Ground-state conditions on ⟨X⟩ for the mixed-field Ising antiferromagnet on the pendant-spin trellis lattice, J = (1, 1, 1, 1), g = 0.8, h = 2

Spins 1/2 with Pauli matrices X, Y, Z sit on the infinite trellis lattice with one extra site hanging from every site. Its 2D cell has four sites (A1, A2, B1, B2), and A1(1,0) is A1 shifted by (1,0) cells. Each cell's seven bonds form four symmetry classes:
class 1, J₁ = 1: A1–A1(1,0), A2–A2(1,0) (making chains)
class 2, J₂ = 1: A1–A2, A1–A2(1,0) (making chains)
class 3, J₃ = 1: A1–A2(0,1) (making dimers)
class 4, J₄ = 1: A1–B2, A2–B1 (to the pendant sites, making dimers)
H = Σ J ZᵢZⱼ − h Σ Xᵢ − g Σ Zᵢ counts each bond once, with g = 0.8 and h = 2. Bound x(A), the mean of ⟨X⟩ over the A sites, from both sides, for every periodic state that has the least energy per site, e.

Bounds and ranges are rounded outwards (lower ends down, upper ends up). Widths and percentages come from the printed numbers.

Let z₁, z₂, z₃, z₄ be the means of ⟨ZZ⟩ over each class, x(A), x(B) those of ⟨X⟩ over each letter's sites and m(A), m(B) those of ⟨Z⟩ over each letter's sites. Then e = 0.5 z₁ + 0.5 z₂ + 0.25 z₃ + 0.5 z₄ − x(A) − x(B) − 0.4 m(A) − 0.4 m(B). A ground state is stationary, ⟨[H, O]⟩ = 0 for any local O. It is also stable, ⟨P†[H, P]⟩ ≥ 0, as no local operator P can lower its energy (Bratteli–Kishimoto–Robinson). Both conditions are linear in the state, so they survive averaging over symmetries.

Call A1 site 0 and its neighbours A1(1,0), A1(−1,0), A2, A2(1,0), A2(0,1), B2 sites 1 to 6. Then
  [H, Z₀]/2i = 2Y₀
  [H, Y₀]/2i = 0.8 X₀ − 2Z₀ − X₀Z₁ − X₀Z₂ − X₀Z₃ − X₀Z₄ − X₀Z₅ − X₀Z₆
For P = aZ₀ + ibY₀, stability reads a²(2x(A)) + 2ab(2) + b²(0.8 m(A) + 2x(A) − 2z₁ − 2z₂ − z₃ − z₄) ≥ 0 for all real a and b. In particular a = ±b gives 4x(A) + 0.8 m(A) − 2z₁ − 2z₂ − z₃ − z₄ + 4 ≥ 0 and 4x(A) + 0.8 m(A) − 2z₁ − 2z₂ − z₃ − z₄ − 4 ≥ 0.
Stationarity of Y₀Z₁, with equivalent strings merged, is
  −x(A) + 0.8 ⟨X₀Z₁⟩ + 2⟨Y₀Y₁⟩ − 2z₁ − ⟨X₀Z₁Z₂⟩ − ⟨X₀Z₁Z₃⟩ − ⟨X₀Z₁Z₄⟩ − ⟨X₀Z₁Z₅⟩ − ⟨X₀Z₁Z₆⟩ = 0.

Any state bounds e from above. These repeat a unit along the given cell vectors, perhaps with commuting or disjoint gates on top, so that interval arithmetic can evaluate them on the infinite lattice.
optimized unit | repeated by | e ≤
eight unentangled spins | (2,0) (1,−1) | −2.2245
eight spins with 14 commuting gates exp(−iθSᶻSᶻ), one a bond, in local axes | (2,0) (1,−1) | −2.2592
one 16-site cluster | (3,1) (1,−1) | −2.2534
one 16-site cluster joined by two 4-site gates | (3,1) (1,−1) | −2.2666

The matrix ⟨P†Q⟩ over any list of operators is positive semidefinite in every state. A ground state averaged over symmetries keeps its energy, so entries can be equated under translations and 4 point operations, and many vanish or coincide by spin symmetries and time reversal. Optimizing over the remaining entries, or moments, is a semidefinite program, whose dual certificate is verified in interval arithmetic. Lists are centred on A1 and B1, with 1 included, and reach is the sum of an operator's sites' distances from the centre, in bonds. This positivity uses X, Y, Z to reach 2 (66+21); H's own bond strings to reach 2 (9+1); other Pauli strings on bonds to reach 1 (48+8). Stability uses X, Y, Z to reach 1 (21+6); bond strings to reach 1 (54+9). The equations come from those short products O of two listed operators whose commutator needs no new moment. Each row minimizes and maximizes x(A), and also e where no trial energy is assumed.
row | constraints | moments | equations | x(A) | width, of the possible 2 | e | seconds for x(A)
1 | positivity, and e at most the unentangled state's | 812 | 0 | 0.403 to 0.965 | 28% | ≥ −2.3215 | 1
2 | positivity, and e at most the best trial state's | 812 | 0 | 0.490 to 0.923 | 22% | ≥ −2.3215 | 1
3 | positivity and stationarity, with no trial state | 812 | 60 | −0.870 to 0.914 | 89% | −2.3200 to 3.1515 | 0.9
4 | row 3, and stability for P on one site | 812 | 60 | 0.557 to 0.903 | 17% | −2.3200 to −2.0933 | 1
5 | row 3, and stability for sums of one-site operators | 812 | 60 | 0.576 to 0.897 | 16% | −2.3200 to −2.1888 | 1
6 | row 5, with bond strings in those sums | 1441 | 151 | 0.628 to 0.895 | 13% | −2.3197 to −2.2364 | 7
7 | row 6 without stationarity | 1441 | 0 | 0.619 to 0.900 | 14% | −2.3210 to −2.2298 | 4
8 | row 6, and e at most the best trial state's | 1441 | 151 | 0.628 to 0.881 | 13% | ≥ −2.3197 | 6
9 | row 8 with longer lists | 3059 | 231 | 0.641 to 0.877 | 12% | ≥ −2.3098 | 40

Row 9 takes X, Y, Z to reach 3 (141+66); H's own bond strings to reach 4 (34+9); other Pauli strings on bonds to reach 2 (72+8) for positivity. The trial energy alone (row 2) leaves a window of 0.433, stability and stationarity alone (row 6) leave 0.267, and together (row 8) they leave 0.253. With no wavefunction at all, the conditions prove e ≤ −2.2364, which beats the unentangled state but not the best one.

The rows' certificates aren't printed. Row 9 gives the best lower bound on e, and a trial state the best upper one. So −2.3098 ≤ e ≤ −2.2666, which is 0.0421 to 0.0853 below the unentangled state's −2.2245. Diagonalizing 16 sites with periods (3,−1) (1,1) gives an uncertified −2.2808.
The result is 0.641 ≤ x(A) ≤ 0.877, from row 9. The unentangled state has 0.595, which is ruled out, and the best trial state has 0.750. Row 8 also bounds other symmetry-averaged means:
mean | proved range
z₁ | −0.589 to −0.115
z₂ | −0.279 to −0.003
z₃ | −0.616 to −0.188
ZZ on A1–A2(1,1) (2 steps apart) | −0.001 to 0.577 (valid, but the solve stopped short)
ZZ on A1–B1 (2 steps apart) | 0.010 to 0.119
ZZ on A1–B1(1,1) (3 steps apart) | −0.211 to 0.019

At other fields, row 6 needs no trial state to give:
h | x(A) | e | width of e's range, relative to its lower end
0.5 | 0.143 to 0.695 | −1.3710 to −0.8924 | 35%
1 | 0.301 to 0.793 | −1.6073 to −1.3278 | 17%
1.5 | 0.468 to 0.856 | −1.9326 to −1.7762 | 8.1%
2.5 | 0.777 to 0.921 | −2.7465 to −2.7056 | 1.5%
3 | 0.885 to 0.939 | −3.2022 to −3.1823 | 0.62%
4 | 0.950 to 0.961 | −4.1530 to −4.1471 | 0.14%